The 4dσ level of AlN¹⁹⁺ at R = 0.6 bohr

An electron in ℝ³ has H = −½Δ − 13/r_A − 7/r_B in atomic units, with A and B fixed 0.6 apart. In ξ = (r_A+r_B)/0.6 and η = (r_B−r_A)/0.6, 4dσ has axial angular momentum m = 0, one node in ξ and 2 nodes in η. We enclose the 4dσ eigenvalue E.

Bounds are rounded outwards (lower ones down, upper ones up). Gaps and percentages come from the printed numbers, unless stated otherwise.

At R = 0 the level is the 4d state of charge 20, at −25/2. 2sσ, 3pσ and 4dσ never cross, so at large R they end at −169/8 (n = 2 on A), −169/18 (n = 3 on A) and −49/8 (n = 2 on B), 4dσ with parabolic numbers n₁ = 1, n₂ = 0.

With E = −(50/9)p², 2r_Ar_B(H−E) splits into
X = −∂(ξ²−1)∂ + p²(ξ²−1) − 12ξ on ξ > 1 and Y = −∂(1−η²)∂ + p²(1−η²) − 3.6η on |η| < 1.
Let α be X's second eigenvalue, and β Y's third. Both grow with p, and they cancel at the p of 4dσ. So any p and λ with α ≥ λ ≥ −β prove E ≥ −(50/9)p², and the reverse inequalities prove the reverse.

For a lower bound take p = 1.665 and λ = −7.55, and put ν = 12/2p = 400/111 and x = 3.33(ξ−1). Expand in Laguerre functions, f = e^(−x/2) Σ cₖLₖ(x). X is the diagonal 6.66(k+1/2) − ν(ν−1) − 12, plus D†D with D = x d/dx + x/2 − 289/111. D†D is a sum of squares that link neighbouring k. Dropping the squares that reach k ≥ 3 can only lower X + 7.55. It leaves a diagonal tail ≥ 9.47 and this form, exact in the proof and rounded here:
−10.50c₀² − 3.842c₁² + 2.818c₂² + (2.604c₀ + c₁)² + (1.604c₁ + 2c₂)².
Gaussian elimination, here and below on the exact form, gives the pivots −3.72 (c₀), 1.55 (c₁), 0.180 (c₂). Each negative one counts an eigenvalue under λ, and with one negative pivot, α ≥ −7.55.

On series Σ (2l+1)uₗPₗ(η) of Legendre polynomials, Y − 7.55 has the form Σ [(2l+1)(l²+l−11.15)uₗ² + 3.6(l+1)(uₗ−uₗ₊₁)² + 2.772225(l+1)(l+2)(uₗ−uₗ₊₂)²/(2l+3)]. Dropping the squares that reach l ≥ 6 leaves a tail ≥ 30.85 and this symmetric 6×6 band matrix:
l | diagonal | to l+1 | to l+2 | pivot
0 | −5.702 | −3.6 | −1.848 | −5.70
1 | −13.32 | −7.2 | −3.327 | −11.1
2 | −1.149 | −10.8 | −4.752 | 2.74
3 | 40.64 | −14.4 | −6.161 | 12.2
4 | 116.8 | −18 | – | 35.1
5 | 231.5 | – | – | 197
With 2 negative pivots, β ≥ 7.55 and E ≥ −(50/9)(1.665)² ≥ −15.41.

For an upper bound keep every square, but set the coefficients with k ≥ 3 or l ≥ 6 to zero, which can only raise α and β. At p = 1.65, λ = −7.6 and ν = 40/11, X + 7.6 gives
−10.69c₀² − 4.087c₁² + 2.513c₂² + (2.636c₀ + c₁)² + (1.636c₁ + 2c₂)² + (0.6364c₂)²,
with pivots −3.74 (c₀), 1.45 (c₁), −0.463 (c₂), so α < −7.6. Y − 7.6 gives Σ [(2l+1)(l²+l−11.2)uₗ² + 3.6(l+1)(uₗ−uₗ₊₁)² + 2.7225(l+1)(l+2)(uₗ−uₗ₊₂)²/(2l+3)]:
l | diagonal | to l+1 | to l+2 | pivot
0 | −5.785 | −3.6 | −1.815 | −5.79
1 | −13.53 | −7.2 | −3.267 | −11.3
2 | −1.518 | −10.8 | −4.667 | 2.31
3 | 40.12 | −14.4 | −6.05 | 5.73
4 | 123.7 | −18 | – | −71.6
5 | 261.2 | – | – | 293
With 3 negative pivots, β < 7.6 and E < −15.12.

Keeping N Laguerre and L Legendre terms, and tuning p, gives these bounds on E. The spreads are the distances between the two bounds on α, and on β, at the true p.
N | L | α spread | β spread | lower | upper | gap/(−E) | time
0 | 0 | – | – | −29.4 | none | – | 10 ms
3 | 4 | 0.05 | 0.9 | −16.5 | −15.1 | 9.2% | 10 ms
3 | 6 | 0.05 | 0.006 | −15.325 | −15.249 | 0.50% | 10 ms
4 | 8 | 0.0002 | 4×10⁻⁶ | −15.28234 | −15.28207 | 0.0018% | 8 ms
5 | 8 | 5×10⁻⁶ | 4×10⁻⁶ | −15.282207 | −15.282193 | 9.2×10⁻⁵% | 7 ms
6 | 10 | 3×10⁻⁷ | 8×10⁻¹⁰ | −15.28219762 | −15.28219720 | 2.7×10⁻⁶% | 10 ms
The first row, with no squares, solves 6p + 6/p − 36/p² = 9.6. With long cuts but one whole group of squares omitted, the bound is −21.0 without 3.6(1−η) (37% too low), −19.4 without D†D (27% too low) and −17.4 without p²(1−η²) (14% too low).

Uncertified, the eigenfunctions of X and Y for 4dσ have ⟨ξ⟩ = 1.916, ⟨ξ²⟩ = 4.616, ⟨η⟩ = −0.142 and ⟨η²⟩ = 0.532. So ⟨1/r_A⟩ = (10/3)(1.916 − 0.142)/(4.616 − 0.532) = 1.45, ⟨1/r_B⟩ = (10/3)(1.916 + 0.142)/(4.616 − 0.532) = 1.68. Their unrounded values give ⟨−½Δ⟩ = 15.3 and, by the virial theorem, dE/dR = −0.013.

Stretching AlN¹⁹⁺ in 4dσ, cuts that reach a gap of 0.01% before rounding give:
R | p | N | L | E
0.3 | 0.79 | 4 | 6 | [−13.828, −13.826]
0.6 | 1.7 | 4 | 7 | [−15.283, −15.282]
1 | 2.7 | 4 | 8 | [−14.477, −14.476]
1.5 | 3.8 | 4 | 9 | [−12.940, −12.939]
2.5 | 5.8 | 4 | 9 | [−10.602, −10.601]
5 | 10 | 4 | 12 | [−8.5210, −8.5207]
At R = 0.6 the level is below both its limits, so neither −25/2 nor −49/8 bounds it from below.